The order of the levels of a model metal cluster of 58 electrons with a raised centre

In the continuum in three dimensions, H = −½∇² + V(r) in atomic units, with V(r) = −0.22/(1 + e^((r − 15)/1.6)) + 0.05e^(−0.03r²). The parameters are round model values. A level's label starts with its number of radial nodes plus one. In what order do the bound levels come, as 58 spin-½ particles fill them, and how short a proof does each step have?

Bounds are rounded outwards (lower ones down, upper ones up), and each staircase's heights away from the curve that it bounds, sometimes with an extra margin. Gaps between levels come from the printed numbers.

At a fixed energy ε, the reduced radial function obeys w″ = Qw, with Q = ℓ(ℓ + 1)/r² + 2(V − ε). By Sturm's theorem its zeros count the sector's levels below ε, and raising Q can only remove zeros. So a staircase above Q can prove that one level is below ε, and a staircase below Q that the next is above. The table lists consecutive levels from a validated integration, with the running number of states. It then gives the gap to the next level, between the middles of their intervals and relative to the lower one's binding energy, a separating ε, and the fewest steps found for the two staircases, with at most 60 each and round radii.

level | E between | states | gap | ε | steps
1s | −0.1822 and −0.1821 | 2 | 10% | −0.173 | 6 + 6
1p | −0.1632 and −0.1631 | 8 | 16% | −0.15 | 9 + 5
1d | −0.1373 and −0.1372 | 18 | 14% | −0.128 | 14 + 8
2s | −0.1181 and −0.1180 | 20 | 9.8% | – | none found
1f | −0.1065 and −0.1064 | 34 | 19% | −0.097 | 14 + 17
2p | −0.08658 and −0.08657 | 40 | 17% | −0.079 | 28 + 14
1g | −0.07212 and −0.07211 | 58 | 27% | −0.066 | 22 + 15
2d | −0.05282 and −0.05281 | 68 | 19% | – | none found
3s | −0.04291 and −0.04290 | 70 | 18% | −0.039 | 52 + 29
1h | −0.03502 and −0.03501 | 92 | – | – | –
In this model the 58 particles close the 1g shell, at least 0.0192 below 2d.

Two of these pairs of staircases are written out below. On a step of height ±k², let a be k times its length. Then y = w′/w becomes k(y + k tanh a)/(k + y tanh a) for +k², and k(y − k tan a)/(k + y tan a) for −k². w starts at zero, and the last step adds a zero if it's entered with y < −k. A wall is an infinitely high step, which starts w at zero or ends the count. Each row gives the radius where a step ends, its height (proved in interval arithmetic), a, the new y and the zeros so far. The proof itself uses unrounded a and y.

For 1d < −0.128, Q = 6/r² + 0.256 − 0.44/(1 + e^(0.625(r − 15))) + 0.1e^(−0.03r²), and a staircase above Q must give at least one zero:
r | height | a | y | zeros
2.8 | wall | – | ∞ | 0
4.4 | 0.661 | 1.301 | 0.9432 | 0
5.5 | 0.183 | 0.4706 | 0.5749 | 0
6.5 | 0.056 | 0.2366 | 0.4026 | 0
7.4 | −0.011 | 0.09439 | 0.2880 | 0
8.2 | −0.051 | 0.1807 | 0.2001 | 0
9.1 | −0.075 | 0.2465 | 0.1109 | 0
11.5 | −0.092 | 0.7280 | −0.1203 | 0
12.5 | −0.068 | 0.2608 | −0.2165 | 0
13.5 | −0.026 | 0.1612 | −0.3106 | 0
14.5 | 0.031 | 0.1761 | −0.4042 | 0
16 | 0.127 | 0.5346 | −0.5160 | 0
25 | 0.265 | 4.633 | 0.6029 | 1
∞ | 0.265 | – | k ≈ 0.5148 | 1

For 2s > −0.128, Q = 0.256 − 0.44/(1 + e^(0.625r − 9.375)) + 0.1e^(−0.03r²), and a staircase below Q must give at most one zero:
r | height | a | y | zeros
3.6 | −0.116 | 1.226 | 0.1223 | 0
5.3 | −0.14 | 0.6361 | −0.1241 | 0
11.5 | −0.166 | 2.526 | 0.1350 | 1
13 | −0.138 | 0.5572 | −0.07869 | 1
14 | −0.086 | 0.2933 | −0.1820 | 1
15 | −0.031 | 0.1761 | −0.2614 | 1
16.5 | 0.036 | 0.2846 | −0.3377 | 1
∞ | 0.132 | – | k ≈ 0.3633 | 1

For 1g < −0.066, Q = 20/r² + 0.132 − 0.44/(1 + e^(0.625(r − 15))) + 0.1e^(−0.03r²), and a staircase above Q must give at least one zero:
r | height | a | y | zeros
4.2 | wall | – | ∞ | 0
5.7 | 0.886 | 1.412 | 1.060 | 0
6.7 | 0.347 | 0.5891 | 0.7026 | 0
7.4 | 0.167 | 0.2861 | 0.5521 | 0
8 | 0.081 | 0.1708 | 0.4519 | 0
8.5 | 0.025 | 0.07906 | 0.3790 | 0
9 | −0.012 | 0.05477 | 0.3135 | 0
9.4 | −0.042 | 0.08198 | 0.2635 | 0
9.9 | −0.061 | 0.1235 | 0.2056 | 0
10.5 | −0.081 | 0.1708 | 0.1392 | 0
11 | −0.097 | 0.1557 | 0.08440 | 0
12 | −0.106 | 0.3256 | −0.02346 | 0
12.5 | −0.102 | 0.1597 | −0.07579 | 0
13 | −0.091 | 0.1508 | −0.1265 | 0
13.5 | −0.073 | 0.1351 | −0.1743 | 0
14 | −0.052 | 0.1140 | −0.2196 | 0
14.5 | −0.026 | 0.08062 | −0.2614 | 0
15 | 0.002 | 0.02236 | −0.2996 | 0
15.5 | 0.03 | 0.08660 | −0.3346 | 0
16 | 0.057 | 0.1194 | −0.3674 | 0
17 | 0.104 | 0.3225 | −0.4138 | 0
∞ | 0.168 | – | k ≈ 0.4099 | 1

For 2d > −0.066, Q = 6/r² + 0.132 − 0.44/(1 + e^(0.625(r − 15))) + 0.1e^(−0.03r²), and a staircase below Q must give at most one zero:
r | height | a | y | zeros
3.1 | 0.391 | 1.938 | 0.6518 | 0
4.2 | 0.091 | 0.3318 | 0.4424 | 0
5 | −0.02 | 0.1131 | 0.3145 | 0
5.8 | −0.092 | 0.2427 | 0.1905 | 0
6.5 | −0.136 | 0.2581 | 0.08197 | 0
7.2 | −0.168 | 0.2869 | −0.03679 | 0
8.1 | −0.197 | 0.3995 | −0.2323 | 0
12.5 | −0.226 | 2.092 | 0.3220 | 1
13.5 | −0.193 | 0.4393 | 0.08594 | 1
14.5 | −0.151 | 0.3886 | −0.06708 | 1
15 | −0.094 | 0.1533 | −0.1185 | 1
16 | −0.062 | 0.2490 | −0.2068 | 1
17 | 0.002 | 0.04472 | −0.2581 | 1
18.5 | 0.054 | 0.3486 | −0.2871 | 1
∞ | 0.105 | – | k ≈ 0.3240 | 1